A rank-one comparison for the transverse-field Ising model on a graph of six sites and nine bonds

Each site has a spin ½ with Pauli matrices X, Y, Z, and a string is a product of these. Enclose the lowest eigenvalue E₀ of
  (a) H = 2Z₁Z₂ + 2Z₁Z₃ + 2Z₂Z₃ − Z₂Z₄ + Z₃Z₄ + Z₃Z₅ + 2Z₃Z₆ + 2Z₄Z₆ + Z₅Z₆ − 4X₁ − 5X₂ − 5X₃ − 4X₄ − 4X₅ − 4X₆
  (b) H = 2Z₁Z₂ + Z₁Z₃ + Z₂Z₃ + Z₂Z₄ + 2Z₃Z₄ + Z₃Z₅ + Z₃Z₆ + Z₄Z₆ + 2Z₅Z₆ − 5X₁ − 4X₂ − 5X₃ − 4X₄ − 5X₅ − 4X₆
  (c) H = 2Z₁Z₂ + 2Z₁Z₃ + 2Z₂Z₃ + Z₂Z₄ + Z₃Z₄ + 2Z₃Z₅ + 2Z₃Z₆ + Z₄Z₆ + 2Z₅Z₆ − 5X₁ − 5X₂ − 4X₃ − 5X₄ − 5X₅ − 5X₆

Bounds, including intermediate ones, are rounded outwards (lower ones down, upper ones up). Percentages come from the rounded numbers as printed.

(a) Write H = T + V, with T the field. Flipping all spins changes neither. In the Z basis and in binary order from all up, with the first spin kept up, V = 12, 2, 8, 2, 8, 6, 4, 6, −4, −6, −4, −2, −4, 2, −4, 6, 6, −4, 2, −4, −2, −4, −6, −4, −2, −4, −2, 0, −6, 0, −6, 4. Adding the two minima gives E₀ ≥ −26 − 6 = −32.

By Perron–Frobenius the ground state is even under that flip, and an even excitation of T's ground state φ reverses at least two X's. In the even sector, T's lowest level is −26 and its next is Δ = 2(4 + 4) = 16 higher, so there T ≥ −10 − 16|φ⟩⟨φ|. With D = V + 17.26, this gives H + 27.26 ≥ D − Δ|φ⟩⟨φ|. As D is positive, the right side is nonnegative just when ⟨φ|D⁻¹|φ⟩ ≤ 1/Δ, and φ weights all configurations equally. Counting equal values of V together, 32⟨φ|D⁻¹|φ⟩ is
  4/11.26 + 9/13.26 + 4/15.26 + 2/17.26 + 4/19.26 + 2/21.26 + 4/23.26 + 2/25.26 + 1/29.26 ≤ 1.9991 ≤ 32/16,
which proves E₀ ≥ −27.26.

For an upper bound, take these blocks side by side (unnormalized, with Z = 1 on ↑):
  2|↑↑↑⟩ + 3|↑↑↓⟩ + 3|↑↓↑⟩ + 3|↑↓↓⟩ + 3|↓↑↑⟩ + 3|↓↑↓⟩ + 3|↓↓↑⟩ + 2|↓↓↓⟩ on sites 1, 2 and 3, with ⟨X₁⟩ = ⟨X₂⟩ = ⟨X₃⟩ = 30/31, ⟨Z₂⟩ = ⟨Z₃⟩ = 0, ⟨Z₁Z₂⟩ = ⟨Z₁Z₃⟩ = ⟨Z₂Z₃⟩ = −5/31
  4|↑↑↑⟩ + 6|↑↑↓⟩ + 5|↑↓↑⟩ + 5|↑↓↓⟩ + 5|↓↑↑⟩ + 5|↓↑↓⟩ + 6|↓↓↑⟩ + 4|↓↓↓⟩ on sites 4, 5 and 6, with ⟨X₄⟩ = ⟨X₅⟩ = 50/51, ⟨Z₄⟩ = ⟨Z₅⟩ = ⟨Z₆⟩ = 0, ⟨X₆⟩ = 49/51, ⟨Z₄Z₆⟩ = ⟨Z₅Z₆⟩ = −10/51
A term's mean is the product of its parts' means in the blocks. This gives ⟨H⟩ = 2·(−5/31) + 2·(−5/31) + 2·(−5/31) + 2·(−10/51) − 10/51 − 4·(30/31) − 5·(30/31) − 5·(30/31) − 4·(50/51) − 4·(50/51) − 4·(49/51) ≤ −26.7906.

Hence −27.26 ≤ E₀ ≤ −26.7906, a gap of 59% of the trial energy's depth below the lowest level of the field alone (at −26). Numerically (uncertified) E₀ ≈ −27.1338, so the upper bound has 73% of the slack.

(b) Now V = 12, 4, 6, 6, 4, 0, −2, 2, 0, −4, −2, 2, 0, 0, −2, 6, 4, −4, −2, −2, 0, −4, −6, −2, −4, −8, −6, −2, 0, 0, −2, 6. Adding the two minima gives E₀ ≥ −27 − 8 = −35.

In the even sector, T's lowest level is −27 and its next is Δ = 2(4 + 4) = 16 higher, so there T ≥ −11 − 16|φ⟩⟨φ|. With D = V + 17.02, this gives H + 28.02 ≥ D − Δ|φ⟩⟨φ|. Then 32⟨φ|D⁻¹|φ⟩ is
  1/9.02 + 2/11.02 + 4/13.02 + 8/15.02 + 7/17.02 + 2/19.02 + 3/21.02 + 4/23.02 + 1/29.02 ≤ 1.9996 ≤ 32/16,
which proves E₀ ≥ −28.02.

For an upper bound, take these blocks side by side:
  4|↑↑⟩ + 5|↑↓⟩ + 5|↓↑⟩ + 4|↓↓⟩ on sites 1 and 2, with ⟨X₁⟩ = ⟨X₂⟩ = 40/41, ⟨Z₁⟩ = ⟨Z₂⟩ = 0, ⟨Z₁Z₂⟩ = −9/41
  4|↑↑⟩ + 5|↑↓⟩ + 5|↓↑⟩ + 4|↓↓⟩ on sites 3 and 4, with ⟨X₃⟩ = ⟨X₄⟩ = 40/41, ⟨Z₃⟩ = ⟨Z₄⟩ = 0, ⟨Z₃Z₄⟩ = −9/41
  4|↑↑⟩ + 5|↑↓⟩ + 5|↓↑⟩ + 4|↓↓⟩ on sites 5 and 6, with ⟨X₅⟩ = ⟨X₆⟩ = 40/41, ⟨Z₅⟩ = ⟨Z₆⟩ = 0, ⟨Z₅Z₆⟩ = −9/41
This gives ⟨H⟩ = 2·(−9/41) + 2·(−9/41) + 2·(−9/41) − 5·(40/41) − 4·(40/41) − 5·(40/41) − 4·(40/41) − 5·(40/41) − 4·(40/41) = −1134/41 ≤ −27.6585.

Hence −28.02 ≤ E₀ ≤ −27.6585, a gap of 55% of the trial energy's depth below the lowest level of the field alone (at −27). Numerically E₀ ≈ −27.8882, so the upper bound has 64% of the slack.

(c) Now V = 15, 5, 7, 5, 9, 3, 1, 3, −3, −5, −3, 3, −5, −3, −5, 5, 5, −5, −3, −5, 3, −3, −5, −3, −5, −7, −5, 1, −3, −1, −3, 7. Adding the two minima gives E₀ ≥ −29 − 7 = −36.

In the even sector, T's lowest level is −29 and its next is Δ = 2(4 + 5) = 18 higher, so there T ≥ −11 − 18|φ⟩⟨φ|. With D = V + 19.22, this gives H + 30.22 ≥ D − Δ|φ⟩⟨φ|. Then 32⟨φ|D⁻¹|φ⟩ is
  1/12.22 + 8/14.22 + 8/16.22 + 1/18.22 + 2/20.22 + 4/22.22 + 4/24.22 + 2/26.22 + 1/28.22 + 1/34.22 ≤ 1.7776 ≤ 32/18,
which proves E₀ ≥ −30.22.

For an upper bound, take these blocks side by side:
  5|↑↑↑⟩ + 6|↑↑↓⟩ + 7|↑↓↑⟩ + 6|↑↓↓⟩ + 6|↓↑↑⟩ + 7|↓↑↓⟩ + 6|↓↓↑⟩ + 5|↓↓↓⟩ on sites 1, 2 and 4, with ⟨X₁⟩ = ⟨X₄⟩ = 72/73, ⟨Z₁⟩ = ⟨Z₂⟩ = ⟨Z₄⟩ = 0, ⟨X₂⟩ = 71/73, ⟨Z₁Z₂⟩ = ⟨Z₂Z₄⟩ = −12/73
  2|↑↑↑⟩ + 3|↑↑↓⟩ + 3|↑↓↑⟩ + 3|↑↓↓⟩ + 3|↓↑↑⟩ + 3|↓↑↓⟩ + 3|↓↓↑⟩ + 2|↓↓↓⟩ on sites 3, 5 and 6, with ⟨X₃⟩ = ⟨X₅⟩ = ⟨X₆⟩ = 30/31, ⟨Z₃⟩ = ⟨Z₆⟩ = 0, ⟨Z₃Z₅⟩ = ⟨Z₃Z₆⟩ = ⟨Z₅Z₆⟩ = −5/31
This gives ⟨H⟩ = 2·(−12/73) − 12/73 + 2·(−5/31) + 2·(−5/31) + 2·(−5/31) − 5·(72/73) − 5·(71/73) − 4·(30/31) − 5·(72/73) − 5·(30/31) − 5·(30/31) ≤ −29.7353.

Hence −30.22 ≤ E₀ ≤ −29.7353, a gap of 66% of the trial energy's depth below the lowest level of the field alone (at −29). Numerically E₀ ≈ −30.1605, so the upper bound has 88% of the slack.